Three lower bounds compared for a quadratic-plus-cubic potential on the line

(a) A particle on the line has H = −d²/dx² + V with V = 2|x|³ + 2x² (ħ²/2m = 1). E₀ is its lowest energy among odd states. Bound E₀ by a solvable potential, by a factorization and by Temple's inequality.
(b) As in (a), with V = 2|x|³ + 4x².

Bounds are rounded outwards (lower ones down, upper ones up), and energy variances are rounded up. Gaps, percentages and ratios of misses come from the rounded numbers as printed.

(a) Writing ψ = xf(|x|) makes f a radial function in 3 dimensions, with ∇²f = f″ + 2f′/x and weight x². Below, x stands for |x|.

The harmonic potential V₀ = 121x²/25 has levels eₙ = (11/5)(4n + 3). Since
  V − V₀ + 7/8 = 2x³ − 71x²/25 + 7/8 = 2x(x − 1)² + (8/7)(x − 7/8)² + 3x²/175 ≥ 0
min–max gives E₀ ≥ 33/5 − 7/8 = 229/40.

For real W(x), integrating ‖f′ + Wf‖² by parts gives H = A†A + U, with A = d/dx + W and U = V + div W − W², where div W = W′ + 2W/x (it is enough to treat f that vanish near x = 0). As A†A ≥ 0, E₀ ≥ inf U, and a number lies under U if the difference can be written with no negative term. With W = kx + b + a/x, U = 2x³ + (2 − k²)x² − 2bkx − 2ak − b² + 3k + (2b − 2ab)/x + (a − a²)/x², and inf U is largest near a = 0.0579, b = −0.245 and k = 2.37. For W = 19x/8 − 1/4 + 1/(16x),
  div W = 57/8 − 1/(2x) + 1/(16x²) and W² = 361x²/64 − 19x/16 + 23/64 − 1/(32x) + 1/(256x²)
  U = 2x³ − 233x²/64 + 19x/16 + 433/64 − 15/(32x) + 15/(256x²)
  x²(U − 47/8) = 2x⁵ − 233x⁴/64 + 19x³/16 + 57x²/64 − 15x/32 + 15/256 = (x − 1/4)²[(x − 11/12)²(2x + 173/192) + (1/8)(x − 55/48)² + 305/55296] + 11x/1024 + 11/16384 ≥ 0
so E₀ ≥ 47/8 > 5.87.

Let E₁ be the next level in this sector. The harmonic potential V₀ = 25x²/4 has levels eₙ = (5/2)(4n + 3). Since
  V − V₀ + 23/8 = 2x³ − 17x²/4 + 23/8 = (x − 17/12)²(2x + 17/12) + 55/1728 ≥ 0
min–max gives E₁ ≥ 35/2 − 23/8 = 117/8. If E₁ ≥ ρ, then (H − E₀)(H − ρ) ≥ 0, so a state of mean energy η < ρ and variance σ² gives Temple's bounds η − σ²/(ρ − η) ≤ E₀ ≤ η.

For f = (1 + 3x)φ with φ = e^(−3x), (H − 7)f = (6x⁴ + 8x³ + 2x² − 48x + 20)φ. Averaging over the normalized φ², ⟨xⁿ⁺¹⟩/⟨xⁿ⟩ = (n + 3)/6, so ⟨x⟩ = 1/2, ⟨x²⟩ = 1/3, ⟨x³⟩ = 5/18, ⟨x⁴⟩ = 5/18, ⟨x⁵⟩ = 35/108, ⟨x⁶⟩ = 35/81, ⟨x⁷⟩ = 35/54 and ⟨x⁸⟩ = 175/162. Then
  ‖f‖² = ⟨9x² + 6x + 1⟩ = 3 + 3 + 1 = 7
  (f, (H − 7)f) = ⟨18x⁵ + 30x⁴ + 14x³ − 142x² + 12x + 20⟩ = 35/6 + 25/3 + 35/9 − 142/3 + 6 + 20 = −59/18
  ‖(H − 7)f‖² = ⟨36x⁸ + 96x⁷ + 88x⁶ − 544x⁵ − 524x⁴ + 128x³ + 2384x² − 1920x + 400⟩ = 350/9 + 560/9 + 3080/81 − 4760/27 − 1310/9 + 320/9 + 2384/3 − 960 + 400 = 7088/81
so η = 7 + (−59/18)/7 = 823/126 and σ² = (7088/81)/7 − (59/126)² < 12.3. Thus E₀ ≥ 823/126 − 12.3/(117/8 − 823/126) > 5.01.

So 5.87 ≤ E₀ ≤ 6.54, a gap of 11% of the height above the bottom of the well. Numerically (uncertified) E₀ ≈ 6.039. On the same scale the lower bounds 5.72, 5.87 and 5.01 miss it by 5.3%, 2.8% and 17%, and the upper by 8.3%. Here the factorization comes 0.319/0.169 ≈ 1.9 times closer than the solvable potential.

(b) The harmonic potential V₀ = 25x²/4 has levels eₙ = (5/2)(4n + 3). Since
  V − V₀ + 27/64 = 2x³ − 9x²/4 + 27/64 = (x − 3/4)²(2x + 3/4) ≥ 0
min–max gives E₀ ≥ 15/2 − 27/64 = 453/64.

With W = kx + b + a/x, U = 2x³ + (4 − k²)x² − 2bkx − 2ak − b² + 3k + (2b − 2ab)/x + (a − a²)/x², and inf U is largest near a = 0.0388, b = −0.178 and k = 2.71. For W = 8x/3 − 1/6 + 1/(24x),
  div W = 8 − 1/(3x) + 1/(24x²) and W² = 64x²/9 − 8x/9 + 1/4 − 1/(72x) + 1/(576x²)
  U = 2x³ − 28x²/9 + 8x/9 + 31/4 − 23/(72x) + 23/(576x²)
  x²(U − 143/20) = 2x⁵ − 28x⁴/9 + 8x³/9 + 3x²/5 − 23x/72 + 23/576 = (x − 1/4)²[2x(x − 3/4)² + (8/9)(x − 51/64)² + 1127/133632] + (2209/167040)(x − 105/188)² ≥ 0
so E₀ ≥ 143/20 = 7.15.

The harmonic potential V₀ = 25x²/4 has levels eₙ = (5/2)(4n + 3). Since
  V − V₀ + 1/2 = 2x³ − 9x²/4 + 1/2 = (x − 3/4)²(2x + 3/4) + 5/64 ≥ 0
min–max gives E₁ ≥ 35/2 − 1/2 = 17.

For f = (1 + 3x)φ with φ = e^(−3x), (H − 8)f = (6x⁴ + 14x³ + 4x² − 51x + 19)φ. Averaging over the normalized φ², ⟨xⁿ⁺¹⟩/⟨xⁿ⟩ = (n + 3)/6, so ⟨x⟩ = 1/2, ⟨x²⟩ = 1/3, ⟨x³⟩ = 5/18, ⟨x⁴⟩ = 5/18, ⟨x⁵⟩ = 35/108, ⟨x⁶⟩ = 35/81, ⟨x⁷⟩ = 35/54 and ⟨x⁸⟩ = 175/162. Then
  ‖f‖² = ⟨9x² + 6x + 1⟩ = 3 + 3 + 1 = 7
  (f, (H − 8)f) = ⟨18x⁵ + 48x⁴ + 26x³ − 149x² + 6x + 19⟩ = 35/6 + 40/3 + 65/9 − 149/3 + 3 + 19 = −23/18
  ‖(H − 8)f‖² = ⟨36x⁸ + 168x⁷ + 244x⁶ − 500x⁵ − 1184x⁴ + 124x³ + 2753x² − 1938x + 361⟩ = 350/9 + 980/9 + 8540/81 − 4375/27 − 2960/9 + 310/9 + 2753/3 − 969 + 361 = 8618/81
so η = 8 + (−23/18)/7 = 985/126 and σ² = (8618/81)/7 − (23/126)² < 15.2. Thus E₀ ≥ 985/126 − 15.2/(17 − 985/126) > 6.16.

So 7.15 ≤ E₀ ≤ 7.82, a gap of 9.2% of the height above the bottom of the well. Numerically (uncertified) E₀ ≈ 7.280. On the same scale the lower bounds 7.07, 7.15 and 6.16 miss it by 2.9%, 1.8% and 15%, and the upper by 7.4%. Here the factorization comes 0.21/0.13 ≈ 1.6 times closer than the solvable potential.